Classical spins with Dzyaloshinskii–Moriya terms on the sodalite net, with J₁, D₁ and J₂

The infinite sodalite net has sites (2,1,0), (1,2,0), (2,0,1), (0,2,1), (1,0,2), (0,1,2), repeated with periods (2,2,2), (2,−2,2) and (−2,2,2), with metric R² = x² + y² + z². Each site has a classical unit vector S in three dimensions, and each pair of class 1 has the energy J₁ S·S′ + D₁ n·(S×S′) and each pair of class 2 has the energy J₂ S·S′. For the separation (x, y, z) from S to S′, n is the shortest integer vector along it.

class | R² | example | pairs per site
1 | 2 | (2,1,0) to (1,2,0) | 2
2 | 4 | (2,−1,0) to (2,1,0) | 1

Bound the ground-state energy per site, E₀, for (J₁, D₁, J₂) = (−3, 1, −2), (−1, 6, 1), (6, −5, −3) and (−3, −1, −1).

Decimal bounds are rounded outwards (lower ones down, upper ones up). Gaps come from the printed bounds.

The Luttinger–Tisza method relaxes |S| = 1 on every site to ⟨|S|²⟩ = 1 on average. The energy is then a quadratic form in Fourier modes, so E₀ ≥ min λ(k), where λ is the lowest eigenvalue of Λ = ½ Σ M e^(ik·r), summed over the separations r from one sublattice to another, with M the matrix of a bond S·MS′. Here k·r = ux + vy + wz, and the sublattices are those of (0,1,2), (0,2,1), (1,0,2), (1,2,0), (2,0,1) and (2,1,0). The nonzero upper entries are
Λ(1x,2x) = Λ(1y,2y) = Λ(1z,2z) = Λ(5x,6x) = Λ(5y,6y) = Λ(5z,6z) = (1/2)J₁ e^(i(v−w))
Λ(1x,2y) = Λ(1x,2z) = Λ(5x,6y) = Λ(5x,6z) = −(1/2)D₁ e^(i(v−w))
Λ(1x,3x) = Λ(1y,3y) = Λ(1z,3z) = Λ(4x,6x) = Λ(4y,6y) = Λ(4z,6z) = (1/2)J₁ e^(i(u−v))
Λ(1x,3z) = Λ(1y,3z) = Λ(4x,6z) = Λ(4y,6z) = (1/2)D₁ e^(i(u−v))
Λ(1x,4x) = Λ(1y,4y) = Λ(1z,4z) = Λ(3x,6x) = Λ(3y,6y) = Λ(3z,6z) = (1/2)J₁ e^(i(−u−v))
Λ(1x,4z) = Λ(1z,4y) = Λ(3x,6z) = Λ(3z,6y) = (1/2)D₁ e^(i(−u−v))
Λ(1x,5x) = Λ(1y,5y) = Λ(1z,5z) = Λ(2x,6x) = Λ(2y,6y) = Λ(2z,6z) = (1/2)J₁ e^(i(v+w))
Λ(1x,5y) = Λ(1z,5x) = Λ(2x,6y) = Λ(2z,6x) = (1/2)D₁ e^(i(v+w))
Λ(1x,5z) = Λ(1y,5x) = Λ(2x,6z) = Λ(2y,6x) = −(1/2)D₁ e^(i(v+w))
Λ(1x,6x) = Λ(1y,6y) = Λ(1z,6z) = J₂ cos 2v
Λ(1y,2x) = Λ(1z,2x) = Λ(5y,6x) = Λ(5z,6x) = (1/2)D₁ e^(i(v−w))
Λ(1y,4z) = Λ(1z,4x) = Λ(3y,6z) = Λ(3z,6x) = −(1/2)D₁ e^(i(−u−v))
Λ(1z,3x) = Λ(1z,3y) = Λ(4z,6x) = Λ(4z,6y) = −(1/2)D₁ e^(i(u−v))
Λ(2x,3x) = Λ(2y,3y) = Λ(2z,3z) = Λ(4x,5x) = Λ(4y,5y) = Λ(4z,5z) = (1/2)J₁ e^(i(−u−w))
Λ(2x,3y) = Λ(2y,3z) = Λ(4x,5y) = Λ(4y,5z) = −(1/2)D₁ e^(i(−u−w))
Λ(2x,4x) = Λ(2y,4y) = Λ(2z,4z) = Λ(3x,5x) = Λ(3y,5y) = Λ(3z,5z) = (1/2)J₁ e^(i(u−w))
Λ(2x,4y) = Λ(2z,4y) = Λ(3x,5y) = Λ(3z,5y) = −(1/2)D₁ e^(i(u−w))
Λ(2x,5x) = Λ(2y,5y) = Λ(2z,5z) = J₂ cos 2w
Λ(2y,3x) = Λ(2z,3y) = Λ(4y,5x) = Λ(4z,5y) = (1/2)D₁ e^(i(−u−w))
Λ(2y,4x) = Λ(2y,4z) = Λ(3y,5x) = Λ(3y,5z) = (1/2)D₁ e^(i(u−w))
Λ(3x,4x) = Λ(3y,4y) = Λ(3z,4z) = J₂ cos 2u

Symmetric points of the zone, with some exact eigenvalues, are:
k₁ = (0°, 0°, 0°): −J₂ (×3), 2J₁ + J₂ (×3), and 12 more
k₂ = (90°, 0°, 0°): −J₂ (×3), J₂ − 2J₁ (×3), and 12 more
k₃ = (45°, 45°, 0°)
k₄ = (45°, 45°, 45°): −J₁ − D₁ (×3), −J₁, J₁ − D₁ (×3), D₁ − J₁ (×3), J₁, J₁ + D₁ (×3), and four more

For (−3, 1, −2), the largest singular value of M is √11 in class 1 and 2 in class 2, so term by term E₀ ≥ −2·√11 − 2 ≥ −8.64.
In floating point, λ = −8, −5.4051, −5.8924, −4.7321 at the symmetric points. The least found is −8.1326, at k = (11.4°, 0°, 0°). A grid of N steps along each reciprocal period misses at most B(2π/N)²/8, where B sums bounds on Λ's second derivatives in those phases. With B = 33/8, the grids N = 8, 64, 256 (refined only where needed, in interval arithmetic) have the least λ = −8.1108, −8.132534, −8.1325, and so prove E₀ ≥ −8.43, −8.1376, −8.1329, in 40 s.
Parallel spins along (0,0,−1) have energies per site, coupling by coupling, of (−6, 0, −2) and E = −8. Coplanar spins at azimuth k·r + φ on the site at r (one φ for each sublattice), with k = (0°, 0°, −11.4°), φ = (0°, 0°, 0°, 0°, 0°, 0°), all at polar angle 90° (as whenever none is given), turning right-handedly about (0,0,1) and averaged over a common phase, have energies (−5.9211, −0.2635, −1.9479) and E ≤ −8.1325. So −8.1329 ≤ E₀ ≤ −8.1325. Relative to the size of the upper bound, the gaps were 6.2% (terms) and 0.0049% (Luttinger–Tisza, all from the grid and rounding).

For (−1, 6, 1), the largest singular value of M is √73 in class 1 and 1 in class 2, so term by term E₀ ≥ −2·√73 − 1 ≥ −18.09.
Here λ = −10, −10.9043, −10.9996, −11.3923 at the symmetric points. The least found is −11.4145, at k = (27.7°, 27.7°, 27.7°). With B = 111/16, the grids N = 8, 64, 8192 have the least λ = −11.3923, −11.4143, −11.41446, and so prove E₀ ≥ −11.93, −11.4227, −11.4145, in 30 s. The eigenvector there would need |S|² = (1.38, 0.62, 0.62, 1.38, 1.38, 0.62) on the sublattices.
Noncoplanar spins, optimized in the 24-site cell with periods (4,4,0), (4,0,4), (0,4,4) (directions not listed), have energies (−0.6895, −10.3710, −0.0087) and E ≤ −11.0692. So −11.4145 ≤ E₀ ≤ −11.0692. The gaps were 63% (terms) and 3.1% (Luttinger–Tisza).

For (6, −5, −3), the largest singular value of M is √86 in class 1 and 3 in class 2, so term by term E₀ ≥ −2·√86 − 3 ≥ −21.55.
Here λ = −13.5357, −15, −14.8747, −14.6603 at the symmetric points. The least found is −16.7706, at k = (59.4°, 0°, 0°). With B = 165/16, the grids N = 8, 64, 8192 have the least λ = −16.7495, −16.7704, −16.7706, and so prove E₀ ≥ −17.55, −16.783, −16.7707, in 100 s.
Noncoplanar spins, optimized in the 18-site cell with periods (4,0,0), (0,4,0), (2,2,6) (directions not listed), have energies (−10.9228, −3.3494, −2.4974) and E ≤ −16.7696. So −16.7707 ≤ E₀ ≤ −16.7696. The gaps were 29% (terms) and 0.0066% (Luttinger–Tisza).

For (−3, −1, −1), the largest singular value of M is √11 in class 1 and 1 in class 2, so term by term E₀ ≥ −2·√11 − 1 ≥ −7.64.
Here λ = −7, −4.5414, −5.4126, −4.7321 at the symmetric points. The least found is −7.1648, at k = (14.1°, 0°, 0°). With B = 27/8, the grids N = 8, 64, 128 have the least λ = −7.1614, −7.1648, −7.1648, and so prove E₀ ≥ −7.43, −7.1689, −7.1659, in 20 s.
Parallel spins along (0,−1,0) have energies (−6, 0, −1) and E = −7. Coplanar spins with k = (14.1°, 0°, 0°), φ = (0°, 0°, 0°, 0°, 0°, 0°), turning right-handedly about (1,0,0) and averaged over a common phase, have energies (−5.8795, −0.3248, −0.9604) and E ≤ −7.1647. So −7.1659 ≤ E₀ ≤ −7.1647. The gaps were 6.6% (terms) and 0.017% (Luttinger–Tisza, all from the grid and rounding).